A moment bootstrap for the spinless t–V model on the square-kagome lattice at n = 1/2

Spinless fermions move on an infinite two-dimensional lattice with sites A, B, C, D, E and F in each cell. Each cell's bonds, with the far end's cell offset in brackets, are of two types:
  α: A–B, A–C, B–D, C–D
  β: A–E, A–F, B–E, C–F, E–C(1,0), E–D(1,0), F–B(0,1), F–D(0,1)
Each site has four bonds.

  H = Σ_bonds [−t T_ij + V q_i q_j],

with T_ij = c†_i c_j + h.c. and q_i = n_i − ½. Here t = 1 and V = 6. There are n = 1/2 fermions per site, or 3 per cell, and e is the ground-state energy per site. Which families of operators raise the lower bound on e most?

Bounds on e are rounded outwards (lower ones down, upper ones up), and a tiny safety margin can shift even round values. Gaps and percentages come from the rounded bounds.

For any operators O_a, the matrix ⟨O_a† O_b⟩ is positive semidefinite. The expectation values (moments) of a ground state averaged over the symmetries of H obey this. So the least energy of all symmetric moments that do, and that have the given density, is a lower bound, which a sum of squares certifies. Sites are named by position, so B10 is site B of cell (1,0). The equations of motion
  [c(A00), H] = −[c(B00) + c(C00) + c(E00) + c(F00)] + 6 [q(B00) + q(C00) + q(E00) + q(F00)] c(A00),
  [c(E00), H] = −[c(A00) + c(B00) + c(C10) + c(D10)] + 6 [q(A00) + q(B00) + q(C10) + q(D10)] c(E00)
suggest which O to try.

Positive density matrices on single bonds, kept throughout, give e ≥ −5.0001. At that optimum the amplitudes g = ⟨c†_i c_j⟩ around site A have Σg² = 4 × 0.500² ≈ 1.000, above Pauli's limit ⟨n⟩(1 − ⟨n⟩) = 0.500 × 0.500 ≈ 0.250. Operators are taken from windows: those of radius 0 to 4, counted in bonds, around the site E00 hold 1, 5, 13, 23 and 41 sites. Taking as O every c_i and c†_i in the largest window gives −3.8876. With windows of radius 0, 1, 2, 3 and 4 this bound is −5.0001, −4.0001, −3.9053, −3.8938 and −3.8876.

Upper bounds come from trial states. Uncorrelated sites, filled at random, have energy 0. A Hartree–Fock state with about equal densities on equivalent sites gives e ≤ −1.5776. Separate strips holding 11/12 of the bonds, in matrix-product states of bond dimension 120, give e ≤ −1.6260. A gap is the distance from a lower bound to −1.6260, relative to the energy 1.6260 gained over the uncorrelated sites.

Each round now tries every remaining family and keeps the best. One-site operators fill the window of radius 3, and the others that of radius 2, which has 20 bonds. Here a pair i, j is a bond; a triple i, j, k is any three connected sites; l is two bonds from i. Adjoints are included. The 6-site ρ is the density matrix of the sites A00 B00 C00 D00 E00 F00. A ground state also has ⟨[H, O]⟩ = 0, which is tried for number-conserving O of low degree whose equation needs no new moments. Trials above a size limit were skipped. Each entry is the rise of the rounded lower bound, in percent of the distance 2.2616 from −3.8876 to the upper bound, and 0 stands for anything under 0.05.
family | new moments at first | round 1 | round 2 | round 3
{n_i, c†_i c_j} | 174 | 85.1 | 0.5 | 0
c_i c_j | 43 | 39.2 | 0 | 0
q_i c_j | 324 | 91.1 | 2.2 | kept
c†_i c_j c_k | 1287 | 0 | 0.8 | not tried
c_i c_j c_k | 203 | 88.3 | 0 | 0
c†_i c_l | 122 | 0 | 0 | 0
c_i c_l | 72 | 0 | 0 | 0
q_i c_l | 492 | 44.0 | 0.7 | 0.5
6-site ρ | 201 | 91.1 | kept | kept
⟨[H, O]⟩ = 0 | 0 | no equations | 0 | 0.1
Once 6-site ρ is in, the gain from c†_i c_j c_k grows from 0% to 0.8%. Most of what q_i c_j offered in round 1 is also supplied by 6-site ρ. Most of what c_i c_j c_k offered in round 1 is also supplied by 6-site ρ.

In the ladder each row adds to those above it. The last columns are some uncertified means at one optimum. Sums and limits use their unrounded values.
added | moments | largest matrix | seconds for this solve alone | lower bound | gap | T_ij on α | q_i q_j on α | T_ij on β | q_i q_j on β | Σg² | Pauli's limit
bonds only | 6 | 2 | <0.1 | −5.0001 | 208% | 1.000 | −0.250 | 1.000 | −0.250 | 1.000 | 0.250
c_i | 71 | 41 | <0.1 | −3.8876 | 139% | 0.414 | −0.250 | 0.459 | −0.250 | 0.191 | 0.250
6-site ρ | 272 | 41 | 0.2 | −1.8262 | 12% | 0.361 | −0.042 | 0.454 | −0.102 | 0.168 | 0.250
q_i c_j | 558 | 81 | 0.7 | −1.7754 | 9.2% | 0.375 | −0.065 | 0.415 | −0.089 | 0.157 | 0.250
q_i c_l | 1212 | 129 | 3 | −1.7637 | 8.5% | 0.366 | −0.066 | 0.412 | −0.088 | 0.152 | 0.250

From the bound −1.7637 after round 3, leaving out c_i costs 0.0693; 6-site ρ costs 0.0475; q_i c_j costs 0.0469; q_i c_l costs 0.0117.

The gap 0.1377 of the best bound splits among the terms of H by the difference of their uncertified means:
term | coefficient per site | mean in the bound | in the best trial state | part of the gap
T_ij on α bonds | −2/3 | 0.36597 | 0.36545 | 0.0003
q_i q_j on α bonds | 4 | −0.06644 | −0.07523 | −0.0352
T_ij on β bonds | −4/3 | 0.41242 | 0.36497 | 0.0633
q_i q_j on β bonds | 8 | −0.08800 | −0.07435 | 0.1092
These approximate parts add up to 0.1376.

Result: −1.7637 ≤ e ≤ −1.6260, a gap of 8.5%. The best mean-field energy found, −1.5776, is too high by 0.0484 to 0.1861.